A one-dimensional cluster A₃B with contact forces

The real line holds three bosons A of mass 3 and one particle B of mass 1. H = Σpᵢ²/2mᵢ + Σgᵢⱼδ(xᵢ − xⱼ) over six pairs (ħ = 1), where g(AA) = −4 and g(AB) = −1. Is A₃B stable, and where is the bottom E of its spectrum?

Decimal bounds, including those on the margin of stability, are rounded outwards (lower ones down, upper ones up). Percentages come from the printed bounds.

A pair of reduced mass μ has the cusp exp(−κ|x|), with κ = −μg: κ(AA) = 4 × 3/2 = 6 and κ(AB) = 1 × 3/4 = 3/4. So A₂ is bound at −½ × 6 × 4 = −12 and AB is bound at −½ × 3/4 × 1 = −3/8.

Hall–Post: the internal kinetic energy is the sum of the pairs' relative ones with weights (mᵢ + mⱼ)/10, and each weight divides that pair's energy. That gives E ≥ −3 × 12/(3/5) − 3 × (3/8)/(2/5) = −1005/16 = −62.8125.

Barta: E is at least the least Hψ/ψ of any positive ψ. The product ψ of the six cusps cancels every δ, and decays in each gap at the rate a = Σκ of the pairs spanning it. With vᵢ = −∂ᵢ ln ψ/mᵢ, the two orderings up to reflection have
ordering | a | v | Hψ/ψ = −Σ½mv² | probability
AAAB | 51/4, 27/2, 9/4 | −17/4, −1/4, 15/4, 9/4 | −867/32 − 3/32 − 675/32 − 81/32 = −813/16 | 17/20
AABA | 51/4, 27/2, 51/4 | −17/4, −1/4, 3/4, 17/4 | −867/32 − 3/32 − 9/32 − 867/32 = −873/16 | 3/20
The least value, in AABA, proves E ≥ −873/16 = −54.5625. The probabilities go as 1/Πa, and averaging gives E ≤ −411/8 = −51.3750.

The v need not be a gradient. Squaring ∂ᵢ + mᵢvᵢ proves E ≥ −max Σ½mv² whenever the separation speeds of two neighbours, before and after their exchange, add up to at least −2g: 8 for AA and 2 for AB. The optimum rounds to this, with v reversed and negated in mirror images.
ordering | v | Σ½mv²
AAAB | −4.28, −0.28, 3.72, 2.47 | 51.40325
AABA | −4.18, −0.18, 0.82, 4.07 | 51.44075
In AAAB, for instance, AA has 2 × 4 = 8 and AB has −1.25 + 3.25 = 2 with AABA. Hence E ≥ −51.44075.

For an upper bound, let the rate in a gap depend freely on the two groups that it separates: a = 12.7 for A–A₂B, 2.5 for B–A₃ and 13.6 for A₂–AB.
ordering | probability | v | Σ½mv² | contacts Σga
AAAB | 0.8355 | −127/30, −0.3, 3.7, 2.5 | 50.68 | −50.8 − 54.4 − 2.5 = −107.7
AABA | 0.1645 | −127/30, −0.3, 0.9, 127/30 | 54.30 | −50.8 − 13.6 − 12.7 = −77.1
The unrounded entries give E ≤ −51.3939, and sums of 3, 8 and 24 such functions, with identical particles told apart and then symmetrized, give −51.3989, −51.4005 and −51.4010 (0.56 s).

Against E ≤ −51.4010, relative gaps are 22% for Hall–Post, 6.2% for Barta and 0.017% for the unrounded v, whose bound is −51.4095 (5 ms). Uncertified, the optimum's multipliers (and the trial state) give probability 0.831 (0.836) to AAAB and 0.169 (0.164) to AABA, while ⟨δ⟩ is 8.04 (8.04) for AA and 2.11 (2.10) for AB.

The same bound on the fragments gives thresholds of −48 for B + A₃, at least −13.5112 for A + A₂B and −99/8 for A₂ + AB. So A₃B is stable, by at least 3.4010 and at most 3.4095, against B + A₃.